Chiral XY chain with a biquadratic coupling in the potential 0.6(1 − cos x)

An infinite classical chain has planar spins at angles xᵢ, and H = Σ [W(xᵢ₊₁ − xᵢ) + V(xᵢ)], with W(d) = 1 − cos(d − a) + 0.2(1 − cos 2d) and V(x) = 0.6(1 − cos x). Bound the least energy per site, E₀, over all configurations and mean twists, for a = 30°, 55°, 100°, 120°, 150° and 165°.

Bounds are rounded outwards (lower ones down, upper ones up). Gaps come from the printed bounds.

Give the link from x to y the energy W(y − x) + (V(x) + V(y))/2 + u(y) − u(x). For any bounded u the last two terms telescope, so the cheapest link bounds E₀ from below. The symmetry (x, y) → (−y, −x) allows an odd u, so take u = Σ bₘ sin mx, with m = 1 to n. A linear program chooses the bₘ, and interval arithmetic on a refined grid, with a bound on the curvature between its points, proves each minimum. By periodicity only |y − x − a| ≤ π matters.

For a = 30°, the trial state, from a search of periodic ones, has every x = 0°. It gives E₀ ≤ 0.13398. With u = 0 a cheapest link runs from about −8° to 8°, and changes sin x by 0.28, which a chain cannot do on average. Percentages are relative to the upper bound.

n | bₘ | lower bound | gap
0 | – | 0.0658 | 51%
1 | 0.5 | 0.13397 | 0.0075%

For a = 55°, the trial state has every x = 0°. It gives E₀ ≤ 0.42643, while states with mean steps of 51.4° and 60° lie 50% and 62% higher (such comparisons use unrounded energies, and omit rivals with periods over 7 sites, which can lie closer or slightly lower). With u = 0 a cheapest link runs from about −15° to 15°, and changes sin x by 0.52.

n | bₘ | lower bound | gap
0 | – | 0.214 | 50%
1 | 0.77 | 0.42563 | 0.19%

For a = 100°, the trial state has 26 relaxed values of x (not listed) and repeats 2520° further on, a mean step of 96.9°. It gives E₀ ≤ 0.88637, while states with mean steps of 90° and 102.9° lie 0.12% and 0.14% higher. With u = 0 a cheapest link runs from about −41° to 41°, and changes sin x by 1.3.

n | bₘ | lower bound | gap
0 | – | 0.588 | 34%
1 | 0.2 | 0.8135 | 8.2%
2 | 0.1947, 0.0445 | 0.88077 | 0.63%
3 | 0.1904, 0.0420, 0.0062 | 0.88514 | 0.14%

For a = 120°, the trial state has 23 relaxed values of x (not listed) and repeats 3240° further on, a mean step of 140.9°. It gives E₀ ≤ 0.80175, while states with mean steps of 144° and 154.3° lie 0.17% and 3.6% higher. With u = 0 a cheapest link runs from about −63° to 63°, and changes sin x by 1.8.

n | bₘ | lower bound | gap
0 | – | 0.594 | 26%
1 | 0.104 | 0.7782 | 2.9%
2 | 0.100, 0.017 | 0.79877 | 0.37%
3 | 0.1011, 0.0178, 0.0024 | 0.80102 | 0.091%

For a = 150°, the trial state takes x = 51.2°, 219°, 373.4°, 532.9°, 695.1°, 847.9°, 1017.7°, 1168.2°, 1340.3° and repeats 1440° further on, a mean step of 160°. It gives E₀ ≤ 0.64723, while states with mean steps of 154.3° and 180° lie 2.3% and 9.2% higher. With u = 0 a cheapest link runs from about −76° to 76°, and changes sin x by 1.9. A step is skipped if the linear program's unrounded optimum gains under 0.1% on the step before.

n | bₘ | lower bound | gap
0 | – | 0.543 | 16%
1 | 0.045 | 0.6309 | 2.5%
2 | 0.0423, 0.0202 | 0.64177 | 0.84%
3 | 0.0431, 0.0236, 0.0023 | 0.64533 | 0.29%
5 | – | gains under 0.1% | –
8 | – | gains under 0.1% | –

For a = 165°, the trial state has 23 relaxed values of x (not listed) and repeats 3960° further on, a mean step of 172.2°. It gives E₀ ≤ 0.60119, while states with mean steps of 180° and 154.3° lie 1.2% and 13% higher. With u = 0 a cheapest link runs from about −81° to 81°, and changes sin x by 2.0.

n | bₘ | lower bound | gap
0 | – | 0.5456 | 9.2%
1 | 0.022 | 0.5891 | 2.0%
2 | 0.0177, 0.0284 | 0.59596 | 0.87%
3 | 0.0183, 0.0436, 0.0038 | 0.60027 | 0.15%

The lower bounds took 4 s.